Is there a gap in a qubit chain with the moves 010 ↔ 110 and 011 ↔ 111?

Each site of an infinite chain has the states |0⟩, |1⟩, and H = Σhᵢ, where hᵢ acts on 3 consecutive sites as P₁ + P₂ + 2P₃, with orthogonal projectors on
P₁: 3|010⟩ − |110⟩
P₂: |011⟩ − 2|111⟩
P₃: the span of |001⟩, |100⟩, |101⟩
Bound Δ, the infimum of the positive spectrum over all finite defects and domain walls between zero-energy states.

All bounds are rounded outwards (lower ones down, upper ones up). The percentage width comes from the printed bounds, as does the percentage after “at least”, which is rounded down.

Up to period 3, the repeating pattern on which no term acts is 0.

Upper bounds. H maps a finite defect in such patterns only to other shapes and positions of it, and any positive level among these is at least Δ. A search of hundreds of defects for low levels gave this example:
- …000 1 000… reaches more than 1000 shapes. Keeping 3, 10, 40, 200, 1000 of them, always adding the narrowest neighbour (widths up to 3, 5, 7, 9, 11), and minimizing ⟨H²⟩/⟨H⟩, which ignores zero modes, gives Δ ≤ 4.051, 4.02892, 4.02884, 4.02884, 4.02884.

On 4 sites, h₁+h₂ splits the strings on which it acts into connected classes:
0001 (and 1 more with this spectrum): 2
0010 0110 1010 1110: [[29,−3,0,0], [−3,3,0,−4], [0,0,29,−3], [0,−4,−3,9]]/10, characteristic polynomial (5x² − 15x + 1)(10x² − 40x + 31), eigenvalues (15 − √205)/10, (20 − 3√10)/10, (15 + √205)/10, (20 + 3√10)/10
0011 0111 1011 1111: [[11,−2,0,0], [−2,5,0,−2], [0,0,11,−2], [0,−2,−2,8]]/5, characteristic polynomial (5x² − 15x + 8)(5x² − 20x + 19), eigenvalues (15 − √65)/10, (10 − √5)/5, (15 + √65)/10, (10 + √5)/5
0100 1100 (and 1 more with this spectrum): [[29,−3], [−3,21]]/10, eigenvalues 2, 3
1001: 4

On 5 sites, h₁+h₂+h₃ has these classes:
00001 (and 1 more with this spectrum): 2
00010 00110 01010 01110 10010 10110 11010 11110: [[29,−3,0,0,0,0,0,0], [−3,23,0,−4,0,0,0,0], [0,0,38,−3,0,0,−3,0], [0,−4,−3,11,0,0,0,−4], [0,0,0,0,49,−3,0,0], [0,0,0,0,−3,23,0,−4], [0,0,−3,0,0,0,30,−3], [0,0,0,−4,0,−4,−3,17]]/10, eigenvalues 0.758, 1.60, 2.28, 2.47, …
00011 00111 01011 01111 10011 10111 11011 11111: [[22,−4,0,0,0,0,0,0], [−4,30,0,−4,0,0,0,0], [0,0,31,−4,0,0,−3,0], [0,−4,−4,18,0,0,0,−4], [0,0,0,0,42,−4,0,0], [0,0,0,0,−4,30,0,−4], [0,0,−3,0,0,0,23,−4], [0,0,0,−4,0,−4,−4,24]]/10, eigenvalues 1.35, 1.97, 2.12, 2.50, …
00100 01100 10100 11100 (and 1 more with this spectrum): [[49,−3,0,0], [−3,23,0,−4], [0,0,49,−3], [0,−4,−3,29]]/10, characteristic polynomial (5x² − 35x + 51)(10x² − 80x + 151), eigenvalues (35 − √205)/10, (40 − 3√10)/10, (35 + √205)/10, (40 + 3√10)/10
01000 11000: [[29,−3], [−3,21]]/10, eigenvalues 2, 3
01001 11001: [[49,−3], [−3,41]]/10, eigenvalues 4, 5
10001: 4

A short certificate, checked exactly, is M = 0.15{h₁,h₂} + 0.85{h₂,h₃} + {h₁,h₃} + ΣᵢΣ_P aᵢ(P) g(P) Pᵢ ≥ 0, where h = Σg(P) P:
projector | g | a₁, a₂, a₃ | g − Σa
P₁ | 1 | 2.8, −3.4, −0.22 | 1.82
P₂ | 1 | −0.35, 0.75, −1.22 | 1.82
P₃ | 2 | 0.08, 0.09, 0.01 | 1.82
The anticommutators have total weight 1 at each distance up to 2, as in H², and farther terms commute and have products ≥ 0. So the translates of M add up to at most H² − 1.82H, and Δ ≥ 1.82.

Lower bounds. Let εₘ be the least nonzero level of m consecutive terms with open ends. Terms more than 2 apart commute, so their products are ≥ 0, and ‖h‖ ≤ 2. Squaring the block and adding its translates, as Knabe did, then gives Δ ≥ (mεₘ − 2² × 2)/(m − 2). Gosset and Mozgunov's weights j(m + 1 − j) on the terms give (225/196)(ε₈ − 16/15) at m = 8. More flexibly, a semidefinite program makes Σᵢⱼhᵢhⱼ/(m − |i − j|) − γΣhᵢ/m + Y⊗1 − 1⊗Y ≥ 0 on the block, where Y acts on the excited states of m − 1 terms, within each class of strings that they connect. Over all translates Y cancels and only distant products are missing, so H² ≥ γH and Δ ≥ γ.
m | largest matrix | εₘ ≥ | in the class of | Knabe | Gosset–Mozgunov | unknowns in Y | γ | seconds
3 | 8 | 0.7582 | 00010 | none | none | 29 | 2.08 | 0.04
4 | 16 | 1.399 | 000010 | none | none | 101 | 3.04 | 0.06
5 | 32 | 1.882 | 0000010 | 0.47 | none | 373 | 3.83 | 0.1
6 | 64 | 2 | 00000001 | 1 | 5/9 | 1429 | 4.0274 | 0.9
7 | 128 | 1.99999 | 000000001 | 1.19 | 0.871 | 5589 | 4.02881 | 28
8 | 256 | 1.99999 | 0000000001 | 1.33 | 1.07 | – | not run | 0.2

What mattered at m = 6. Each version of that inequality is limited by a worst block state (uncertified), whose products at distance 0, 1, … add up to about the best γ, in units of its energy. With Y = 0 it has 33, 33, ≈0, ≈0, ≈0, 33% (100% in all before rounding) of its energy on successive terms (averaged over degenerate states), whereas Y forces equal shares.
version | % of its energy in the leading parts of h | products by distance | γ
Y = 0 | P₃: 100 | 2.000, ≈0, ≈0, ≈0, ≈0, ≈0 | 1.99
no products beyond distance 2 | P₃: 98, P₁: 1, P₂: 1 | 1.985, 0.026, 0.082 | 2.09
full | P₃: 99, the rest: 1 | 1.993, 0.041, 0.164, 1.536, 0.274, 0.019 | 4.0274

So 4.02881 ≤ Δ ≤ 4.02884, a width of under 0.001% of the upper bound. The level ε₈ ≤ 2.00001, with 33, 33, ≈0, ≈0, ≈0, ≈0, ≈0, 33% (100% in all before rounding) of its energy on successive terms (averaged over its degenerate states), lies at least 50% below Δ: the ends put it inside the bulk gap.